Barta's bound for the Heisenberg model on an 11-site fragment of the honeycomb lattice

For 11 spins 1/2, H = Σ Sᵢ·Sⱼ over 10 bonds: 1–4, 2–5, 3–4, 4–6, 5–8, 6–7, 7–9, 8–10, 9–10, 10–11. Bound the lowest energy E with total Sᶻ = 3/2, and the step from E to the lowest energy with Sᶻ = 5/2.

Bounds are rounded outwards (lower ones down, upper ones up) unless marked “about”. Errors and the step's range come from the printed bounds.

Rotating the sublattice {4,5,7,10} by π about z (Marshall) makes every exchange element −1/2, so E ≥ min Hψ/ψ for any ψ > 0 on the 330 configurations with 4 spins down. By Lieb–Mattis the ground state has spin (7 − 4)/2 = 3/2, so E is its energy. If a counts antiparallel bonds, ψ = 1 has Hψ/ψ = 2.5 − a. As a is at most 10 and averages 10×2×4×7/(11×10) = 56/11, −7.5 ≤ E ≤ −2.590.

Take ψ = tᵃ with t = 1.46. Exchanging an antiparallel bond's spins adds −½t^(the change in a) to the diagonal energy. The worst configuration at each a:
a | configurations | down spins of the worst | Hψ/ψ
10 | 1 | {4,5,7,10} | −2.5 − ½(t⁻¹ + 6t⁻² + 3t⁻³) ≥ −4.732
9 | 1 | {2,4,7,10} | −2 − ½(t + t⁻¹ + 5t⁻² + 2t⁻³) ≥ −4.567
8 | 13 | {4,5,6,10} | −1.5 − ½(t² + 2 + 2t⁻¹ + 2t⁻² + t⁻³) ≥ −4.881
7 | 35 | {2,4,9,10} | −1 − ½(t² + 2t + 1 + t⁻¹ + 2t⁻²) ≥ −4.838
6 | 80 | {4,6,8,10} | −0.5 − ½(2t² + t + 3) ≥ −4.862
5 | 90 | {1,5,7,9} | −½(t³ + 2t² + 1 + t⁻¹) ≥ −4.531
4 | 65 | {5,6,7,8} | 0.5 − ½(2t³ + t² + t) ≥ −4.408
3 | 33 | {2,6,7,9} | 1 − ½(2t³ + t) ≥ −2.843
2 | 11 | {1,2,5,8} | 1.5 − ½(t³ + t²) ≥ −1.122
1 | 1 | {1,3,4,6} | 2 − ½(t²) ≥ 0.934
So E ≥ −4.881.

For comparison, H is the sum of the stars of 2 and 3 bonds around {4,5,7,10}, with the minima −(2 + 2)/4 and −(3 + 2)/4, so E ≥ −2×1 − 2×1.25 = −4.5.

The eigenvector certifies −4.29017 ≤ E ≤ −4.29016. Barta's and Rayleigh's bounds, each optimized, with parameters counted after symmetry and errors relative to that upper end:
  tᵃ (1 parameter): −4.881 (14%) and −3.956 (7.8%)
  a factor per bond and site (18 parameters): −4.433 (3.3%) and −4.112 (4.2%)
  + pairs at distance 2 (28 parameters, 0.1 s): −4.369 (1.8%) and −4.257 (0.77%)
  + all pairs (45 parameters, 0.2 s): −4.328 (0.88%) and −4.28977 (0.0091%)
Rayleigh's best t is about 1.883, and at its unrounded value Barta's bound is about −8.9.

With 3 spins down, such functions give [−3.219, −3.19867]. So by them alone the step lies between −3.219 + 4.28977 = 1.07077 and −3.19867 + 4.328 = 1.12933. That sector's eigenvector certifies [−3.19908, −3.19907], and the two eigenvectors narrow the difference to [1.09108, 1.0911].